Two-electron density-matrix bounds for H₂PPH⁻, (6e, 6o)

The model geometry is Cs, with these bond lengths in Å: P1–P2 2.17; P1–H1 1.44; P2–H2, P2–H3 1.45. Angles: H2–P2–P1 105°, H1–P1–P2 91°. Dihedral: H2–P2–P1–H1 −133°. H is the Coulomb Hamiltonian of 6 electrons in the 6 natural orbitals of a ¹A′ CASSCF/cc-pVDZ solution, with 14 inner orbitals (11 a′, 3 a″) kept full. This finite model is defined by its integrals in double precision, and its lower bounds say nothing about the continuum.

Orbitals (Cs labels; main atomic weights):
1 (a′): σ(P2–H2, P2–H3); P2 3p 37%, H2/H3 1s 36%
2 (a′): σ(P1–H1); H1 1s 43%, P1 3p 37%
3 (a″): σ(P2–H2, P2–H3); H2/H3 1s 58%, P2 3p 38%
4 (a′): σ*(P–H); H2/H3 1s 28%, H1 1s 24%, P1 3p 17%
5 (a″): σ*(P2–H2, P2–H3); P2 3p 50%, H2/H3 1s 41%
6 (a′): σ*(P–H); P1 3p 28%, H1 1s 21%, H2/H3 1s 20%

The determinant Φ with occupations |222000⟩ lies at −683.1996 hartree. E is H's lowest singlet eigenvalue, in millihartree (mEh) from there, and −E will be called the correlation energy. How closely does each positivity condition bound E, and what does it forbid?

Energy bounds are rounded outwards (lower ones down, upper ones up). The gaps and percentages that follow come from the printed numbers, and are rounded down where marked ≥.

⟨H⟩ is linear in the one- and two-electron density matrices (the moments), so its minimum under conditions that every state obeys is a lower bound, here certified in interval arithmetic. The minimizing moments are called the optimum. With annihilators a, occupations n = a†a and their total N, ⟨B†B⟩ ≥ 0 for any linear combination B of monomials aa (D), a†a† (Q) or a†a (G). For aaa (T1) or a†aa (T2), the three-electron terms cancel in ⟨B†B + BB†⟩ ≥ 0. The moments are spin-invariant, and obey the sum rules ⟨X(N − 6)⟩ = ⟨XS_z⟩ = 0 for X = 1 or a†a. So the 6 electrons form 6 singlet and 9 triplet pairs, as do the 6 holes. The 204 distinct moments fill blocks of these sizes.
operators | A′ | A″
D, Q, spin 0 | 13 | 8
D, Q, spin 1 | 7 | 8
G, spin 0 | 20 | 16
G, spin 1 | 20 | 16
T1, spin 1/2 | 36 | 34
T1, spin 3/2 | 8 | 12
T2, spin 1/2 | 112 | 104
T2, spin 3/2 | 44 | 46

H couples Φ by V = 87 mEh to a function with occupations |220020⟩ that lies Δ = 1320 above it, so those two alone reach about Δ/2 − √(V² + Δ²/4) = −5.7. Full CI (95 ¹A′ functions) gives a state Ψ with the leading weights |222000⟩ 0.967, |220020⟩ 0.0045, |121110⟩ 0.0043, |112101⟩ 0.0037, |121011⟩ 0.0030, |202200⟩ 0.0029 and occupations 1.982, 1.976, 1.975, 0.025, 0.021, 0.020. Ψ proves E ≤ −44.5281 and is numerically exact, so a lower bound's gap to that is its own slack. Among cheaper upper bounds, CISD (31 functions) gives −43.57, CISDT (64 functions) gives −43.59 and CISDTQ (89 functions) gives −44.5227.

In the ladder, Pauli caps each spin orbital at one electron. An eigenvalue is the least value of a condition's mean square over B with coefficients of norm 1, and the last column has those below −10⁻⁵ of the next two conditions, at each optimum.
conditions | E ≥ | gap | gap over −E | seconds | eigenvalues
D | −1565 | 1520.4719 | 3415% | 0.02 | Q −2.0, G −6.0
D+Pauli | −1131 | 1086.4719 | 2440% | 0.02 | Q −1.0, G −1.6
DQ | −66.2 | 21.6719 | 49% | 0.02 | G −0.087, T1 −0.034
DG | −45.809 | 1.2809 | 2.9% | 0.04 | Q −0.012, T1 −0.0085
DQG | −45.356 | 0.8279 | 1.9% | 0.05 | T1 −0.0019, T2 −0.0030
DQG+T1 | −44.5649 | 0.0368 | 0.083% | 0.08 | T2 −0.00027
DQG+T2 | −44.5297 | 0.0016 | 0.0036% | 0.3 | –
DQG+T1+T2 | −44.5297 | 0.0016 | 0.0036% | 0.4 | –

D alone lets orbital 1 [σ(P2–H2, P2–H3)] hold 2.97 electrons, and Pauli closes 29% of the D gap.

The D+Pauli optimum violates Q, for example on orbitals 1, 3 [σ(P2–H2, P2–H3)]. Take B₁ = a†₁↑a†₁↓ and B₂ = a†₃↑a†₃↓.
rounded mean of | Ψ | D+Pauli
B₁†B₁ = (1−n₁↑)(1−n₁↓) = 1 − n₁↑ − n₁↓ + n₁↑n₁↓ | 0.003 | 0.220
B₂†B₂ = (1−n₃↑)(1−n₃↓) = 1 − n₃↑ − n₃↓ + n₃↑n₃↓ | 0.008 | 0.085
B₁†B₂ = a₁↓a₁↑a†₃↑a†₃↓ = a†₃↑a†₃↓a₁↓a₁↑ | 0.004 | −0.752
In the last column the cross term's size exceeds the Cauchy–Schwarz limit √(0.220×0.085) = 0.137. For B = B₁ + B₂, ⟨B†B⟩ = 0.220 + 0.085 − 2×0.752 = −1.199, against 0.019 in Ψ. In all, Q closes 98% of the D+Pauli gap. Imposing this 2×2 block alone gives E ≥ −1106, or 2.3% of the gain from Q. All of Q on these 2 orbitals gives E ≥ −1021, or 10% of that gain.

The DQ optimum violates G, for example on orbitals 4, 6 [σ*(P–H)]. Take B₁ = a†₄↑a₆↓ and B₂ = a†₆↑a₄↓.
rounded mean of | Ψ | DQ
B₁†B₁ = (1−n₄↑)n₆↓ = n₆↓ − n₄↑n₆↓ | 0.006 | −0.003
B₂†B₂ = n₄↓(1−n₆↑) = n₄↓ − n₄↓n₆↑ | 0.008 | −0.003
B₁†B₂ = a†₆↓a₄↑a†₆↑a₄↓ = −a†₆↑a†₆↓a₄↓a₄↑ | −0.004 | −0.009
The last column's −0.003 for B₁ is already impossible, and the cross term makes it worse. For B = B₁ + B₂, ⟨B†B⟩ = −0.003 − 0.003 − 2×0.009 = −0.024, against 0.006 in Ψ. In all, G closes 96% of the DQ gap. Imposing this 2×2 block alone gives E ≥ −64.04, or 10% of the gain from G. All of G on these 2 orbitals gives E ≥ −60.31, or 28% of that gain.

The DG optimum violates Q, for example on orbitals 3 [σ(P2–H2, P2–H3)] and 5 [σ*(P2–H2, P2–H3)]. Take B₁ = a†₅↑a†₅↓ and B₂ = a†₃↑a†₃↓.
rounded mean of | Ψ | DG
B₁†B₁ = (1−n₅↑)(1−n₅↓) = 1 − n₅↑ − n₅↓ + n₅↑n₅↓ | 0.9844 | 0.9849
B₂†B₂ = (1−n₃↑)(1−n₃↓) = 1 − n₃↑ − n₃↓ + n₃↑n₃↓ | 0.0077 | 0.0058
B₁†B₂ = a₅↓a₅↑a†₃↑a†₃↓ = a†₃↑a†₃↓a₅↓a₅↑ | −0.0672 | −0.0836
In the last column the cross term's size exceeds the Cauchy–Schwarz limit √(0.9849×0.0058) = 0.0756. For B = B₁ + 10B₂, ⟨B†B⟩ = 0.9849 + 100×0.0058 − 20×0.0836 = −0.1071, against 0.4104 in Ψ. In all, Q closes 35% of the DG gap. Imposing this 2×2 block alone gives E ≥ −45.793, or 3.5% of the gain from Q. All of Q on these 2 orbitals gives E ≥ −45.792, or 3.8% of that gain.

The DQG optimum violates T1, for example on orbitals 3 [σ(P2–H2, P2–H3)], 4 [σ*(P–H)], 5 [σ*(P2–H2, P2–H3)] and 6 [σ*(P–H)]. Take B₁ = a₆↑a₅↑a₃↓ and B₂ = a₅↑a₄↑a₃↓ (braces are anticommutators).
rounded mean of | Ψ | DQG
{B₁†, B₁} = n₃↓n₅↑n₆↑ + (1−n₃↓)(1−n₅↑)(1−n₆↑) = 1 − n₃↓ − n₅↑ − n₆↑ + n₃↓n₅↑ + n₃↓n₆↑ + n₅↑n₆↑ | 0.0033 | 0.0025
{B₂†, B₂} = n₃↓n₄↑n₅↑ + (1−n₃↓)(1−n₄↑)(1−n₅↑) | 0.0023 | 0.0006
{B₁†, B₂} = −[n₃↓n₅↑ − (1−n₃↓)(1−n₅↑)]a†₆↑a₄↑ = (1 − n₃↓ − n₅↑)a†₆↑a₄↑ | 0.0027 | 0.0017
In the last column the cross term's size exceeds the Cauchy–Schwarz limit √(0.0025×0.0006) = 0.0012. For B = B₁ − 2B₂, ⟨B†B + BB†⟩ = 0.0025 + 4×0.0006 − 4×0.0017 = −0.0019, against 0.0017 in Ψ. In all, T1 closes 96% of the DQG gap. Imposing this 2×2 block alone gives E ≥ −45.340, or 2.0% of the gain from T1. All of T1 on these 4 orbitals gives E ≥ −45.236, or 15% of that gain.

The DQG optimum violates T2, for example on orbitals 4 [σ*(P–H)], 5 [σ*(P2–H2, P2–H3)] and 6 [σ*(P–H)]. Take B₁ = a†₄↓a₆↑a₅↑ and B₂ = a†₆↓a₅↑a₄↑.
rounded mean of | Ψ | DQG
{B₁†, B₁} = (1−n₄↓)n₅↑n₆↑ + n₄↓(1−n₅↑)(1−n₆↑) = n₄↓ − n₄↓n₅↑ − n₄↓n₆↑ + n₅↑n₆↑ | 0.0052 | 0.0053
{B₂†, B₂} = n₄↑n₅↑(1−n₆↓) + (1−n₄↑)(1−n₅↑)n₆↓ | 0.0038 | 0.0034
{B₁†, B₂} = [n₅↑ + (1−n₅↑)]a†₆↑a†₆↓a₄↓a₄↑ = a†₆↑a†₆↓a₄↓a₄↑ | 0.0044 | 0.0049
In the last column the cross term's size exceeds the Cauchy–Schwarz limit √(0.0053×0.0034) = 0.0042. For B = B₁ − B₂, ⟨B†B + BB†⟩ = 0.0053 + 0.0034 − 2×0.0049 = −0.0011, against 0.0002 in Ψ. In all, T2 closes 99.8% of the DQG gap. Imposing this 2×2 block alone gives E ≥ −45.339, or 2.1% of the gain from T2. All of T2 on these 3 orbitals gives E ≥ −45.289, or 8.1% of that gain.

T2 closes 96% of the DQG+T1 gap. Its eigenvalue −0.00027 at that optimum belongs to B = 0.32 n₂↓a₂↑ + 0.32 a†₄↑a₆↑a₂↑ + 0.30 a†₄↓a₆↓a₂↑ − 0.26 n₄↓a₂↑ − 0.26 n₄↑a₂↑ + …

The optima's moments, here and above, are uncertified. In this selection, n with no arrow counts both spins, and S is an orbital's spin.
rounded mean of | Ψ | DQG+T1+T2 | DQG+T1 | DQG | DQ
n₁ | 1.982 | 1.982 | 1.982 | 1.980 | 1.977
n₂ | 1.976 | 1.976 | 1.976 | 1.976 | 1.977
n₃ | 1.975 | 1.975 | 1.975 | 1.976 | 1.977
n₄ | 0.025 | 0.025 | 0.025 | 0.025 | 0.023
n₅ | 0.021 | 0.021 | 0.022 | 0.023 | 0.023
n₆ | 0.020 | 0.020 | 0.020 | 0.020 | 0.023
a†₅↑a†₅↓a₃↓a₃↑ | −0.067 | −0.067 | −0.067 | −0.078 | −0.101
a†₄↑a†₄↓a₂↓a₂↑ | −0.054 | −0.054 | −0.054 | −0.057 | −0.067
a†₆↑a†₆↓a₂↓a₂↑ | −0.049 | −0.049 | −0.048 | −0.050 | −0.072
S₄·S₆ | −0.006 | −0.006 | −0.006 | −0.006 | −0.004
S₁·S₃ | −0.006 | −0.006 | −0.006 | −0.004 | −0.003

So −44.5297 ≤ E ≤ −44.5281. CISD provably holds at least 43.57/45.356 ≥ 96.0% of the correlation energy by DQG, and 43.57/44.5297 ≥ 97.8% by DQG+T1+T2.